Whole electrons as constraints: triplet AlB as its bond stretches, (6e, 8o)

The bond length is set to r = 2.02, 4, 5.1 and 6.5 Å. At each point H is the Coulomb Hamiltonian of 6 electrons in the 8 active orbitals of a ³A₂ CASSCF/cc-pVDZ solution, with 6 inner orbitals (4 a₁, 1 b₁, 1 b₂) kept full. This finite model is defined by its integrals in double precision, and its lower bounds say nothing about the continuum.

The active orbitals are rotated to diagonalize their Löwdin population on one side of the bond, A (B), assigned to A if that exceeds ½, and made natural within each side. At 6.5 Å, A has orbitals 1, 2, 3 and 4 of these (C2v labels):
1 (a₁): B 2sσ
2 (b₁): B 2pπ
3 (a₁): B 2pσ
4 (b₂): B 2pπ
5 (a₁): Al 3sσ
6 (b₂): Al 3pπ
7 (a₁): Al 3pσ
8 (b₁): Al 3pπ

E(r) is H's lowest triplet eigenvalue, in millihartree (mEh) from −266.510 hartree, and the stretching energy is E(6.5 Å) − E(2.02 Å). Do the density-matrix lower bounds share out fractions of an electron, and what does it buy to forbid that?

Energy bounds are rounded outwards (lower ones down, upper ones up). The gaps and percentages that follow come from the printed numbers, and are rounded up where marked ≤.

⟨H⟩ is linear in the one- and two-electron density matrices (the moments), so its minimum under conditions that every state obeys is a lower bound, here certified in interval arithmetic. The minimizing moments are called the optimum. With annihilators a, occupations n = a†a and their total N, ⟨B†B⟩ ≥ 0 for any linear combination B of monomials aa (D), a†a† (Q) or a†a (G). For aaa (T1) or a†aa (T2), the three-electron terms cancel in ⟨B†B + BB†⟩ ≥ 0. With S_z = S = 1, the sum rules are ⟨X(N↑ − 4)⟩ = ⟨X(N↓ − 2)⟩ = ⟨XS₊⟩ = 0 for X = 1 or a†a.

A count K, meaning a sum of occupations with integer coefficients, has integer eigenvalues, so ⟨(K − j)(K − j − 1)⟩ ≥ 0 for every whole j. This cut is linear in the moments. It says that if ⟨K⟩ has the fractional part f, then K's variance is at least f(1 − f), where G only asks for 0.

Full CI gives a numerically exact trial state Ψ, and a stretching energy of 55.502 mEh. Each lower bound below is followed by its gap to the trial energy, as a share of that. N_A counts the active electrons on A, and is listed by its mean and variance (rounded and uncertified). A ! marks a variance that no state could have.
r | E ≤ | N_A in Ψ | E ≥ by DQG | its N_A | E ≥ by DQG+T1+T2 | its N_A
2.02 Å | 0.008 | 3.208, 0.583 | −22.0 (40%) | 3.200, 0.483 | −1.568 (2.8%) | 3.207, 0.569
4 Å | 55.346 | 3.001, 0.014 | 50.32 (9.1%) | 3.031, 0.020 ! | 55.286 (0.11%) | 3.001, 0.014
5.1 Å | 55.485 | 3.000, 0.001 | 52.59 (5.2%) | 3.021, 0.003 ! | 55.480 (0.0090%) | 3.000, 0.001
6.5 Å | 55.510 | 3.000, 0.000 | 52.93 (4.6%) | 3.020, 0.002 ! | 55.508 (≤ 0.0037%) | 3.000, 0.000
So at 6.5 Å, DQG shares the charge between the sides as no state or mixture of states could.

At 6.5 Å, Ψ has the leading weights |21002100⟩ 0.902, |01202100⟩ 0.026, |01022100⟩ 0.026, |21000102⟩ 0.021 (digits are occupations), and the mean occupations 1.89, 1.00, 0.05, 0.05, 1.91, 1.00, 0.04, 0.04. The DQG optimum has 1.87, 0.96, 0.09, 0.09, 1.89, 0.97, 0.06, 0.06. A search over coefficients 0 and ±1 now adds, at first one at a time, cuts that are violated by over 0.001 (n with no arrow counts both spins). Each line describes the optimum under the cuts above it, only the first few are shown, and a sum marked ≈ was taken before rounding. From DQG, each line's cut is the best of up to six tried, except an opening one for N_A.

From DQG, where E ≥ 52.93:
K = N_A = n₁ + n₂ + n₃ + n₄ has the mean 3.020 and the variance 0.002, below 0.020×0.980 = 0.020 (in Ψ, 3.000 and 0.000). Imposing ⟨(K − 3)(K − 4)⟩ ≥ 0 gives E ≥ 53.10, with 6.6% of the gap closed.
K = n₅↑ + n₆↓ + n₇↑ + n₈↓ − n₃↑ − n₄↑ has the mean 0.910 and the variance 0.032, below 0.910×0.090 = 0.082 (in Ψ, 0.953 and 0.065). Imposing ⟨K(K − 1)⟩ ≥ 0 gives E ≥ 53.18, with 9.7% of the gap closed so far.
K = n₁↓ + n₂↑ + n₇↑ + n₈↑ − n₇↓ − n₈↓ has the mean 1.895 and the variance 0.066, below 0.895×0.105 = 0.094 (in Ψ, 1.949 and 0.056). Imposing ⟨(K − 1)(K − 2)⟩ ≥ 0 gives E ≥ 53.19, with 10% of the gap closed so far.
K = n₅ + n₆ + n₇ + n₈ − n₁ − n₂↓ − n₃ − n₄ has the mean 0.938 and the variance 0.033, below 0.938×0.062 = 0.058 (in Ψ, 1.000 and 0.000). Imposing ⟨K(K − 1)⟩ ≥ 0 gives E ≥ 53.36, with 17% of the gap closed so far.
K = n₅ + n₆ + n₇ + n₈ − n₁↓ − n₂ − n₃ − n₄ has the mean 0.941 and the variance 0.036, below 0.941×0.059 = 0.056 (in Ψ, 0.946 and 0.051). Imposing ⟨K(K − 1)⟩ ≥ 0 gives E ≥ 53.45, with 20% of the gap closed so far.

At 4 Å, the orbitals are 1 [B 2sσ, a₁], 2 [B 2pπ, b₁], 3 [B 2pσ, a₁], 4 [B 2pπ, b₂], 5 [Al 3sσ, a₁], 6 [Al 3pπ, b₂], 7 [Al 3pσ, a₁] and 8 [Al 3pπ, b₁], with the first 4 on A. Ψ has the leading weights |21002100⟩ 0.889, |01202100⟩ 0.026, |01022100⟩ 0.025, |21000102⟩ 0.020, and the mean occupations 1.89, 1.00, 0.06, 0.06, 1.91, 1.00, 0.05, 0.04. The DQG optimum has 1.86, 0.93, 0.13, 0.11, 1.87, 0.94, 0.08, 0.08.

From DQG, where E ≥ 50.32:
K = N_A = n₁ + n₂ + n₃ + n₄ has the mean 3.031 and the variance 0.020, below 0.031×0.969 = 0.030 (in Ψ, 3.001 and 0.014). Imposing ⟨(K − 3)(K − 4)⟩ ≥ 0 gives E ≥ 50.35, with 0.6% of the gap closed.
K = n₅↓ + n₆↑ − n₅↑ has the mean 0.910 and the variance 0.054, below 0.910×0.090 = 0.082 (in Ψ, 0.990 and 0.021). Imposing ⟨K(K − 1)⟩ ≥ 0 gives E ≥ 50.48, with 3.2% of the gap closed so far.
K = n₁ + n₂↓ + n₃ + n₄ has the mean 2.101 and the variance 0.072, below 0.101×0.899 = 0.091 (in Ψ, 2.002 and 0.013). Imposing ⟨(K − 2)(K − 3)⟩ ≥ 0 gives E ≥ 50.63, with 6.2% of the gap closed so far.
K = n₂↑ + n₅↑ + n₈↑ − n₃↓ − n₅↓ − n₈↓ has the mean 0.925 and the variance 0.042, below 0.925×0.075 = 0.069 (in Ψ, 0.974 and 0.033). Imposing ⟨K(K − 1)⟩ ≥ 0 gives E ≥ 50.67, with 7.0% of the gap closed so far.
K = n₂↑ + n₄↑ + n₆↑ + n₈↑ − n₄↓ − n₈↓ has the mean 1.930 and the variance 0.038, below 0.930×0.070 = 0.065 (in Ψ, 1.997 and 0.003). Imposing ⟨(K − 1)(K − 2)⟩ ≥ 0 gives E ≥ 50.70, with 7.6% of the gap closed so far.

The lower bounds after up to 107 such cuts each (at most 12 a round), with the share of each gap that the cut for N_A alone closes, and that all of them close (– if the search found none violated by over 0.001, or there was no gap):
r | DQG and cuts | N_A alone | all cuts | DQG+T1+T2 and cuts | N_A alone | all cuts
2.02 Å | −22.0 (40%) | – | – | −1.568 (2.8%) | – | –
4 Å | 50.91 (8.0%) | 0.6% (E ≥ 50.35) | 12% | 55.286 (0.11%) | – | –
5.1 Å | 53.567 (3.5%) | 5.2% (E ≥ 52.74) | 34% | 55.480 (0.0090%) | – | –
6.5 Å | 54.247 (2.3%) | 6.6% (E ≥ 53.10) | 51% | 55.508 (≤ 0.0037%) | – | –

At 6.5 Å, DQG with cuts (39 s, the whole search included) is still looser than DQG+T1+T2 without (14 s). In this orbital space the stretching energy is at least 52.93 − 0.008 = 52.922 mEh by DQG, and at least 55.508 − 0.008 = 55.5 by DQG+T1+T2.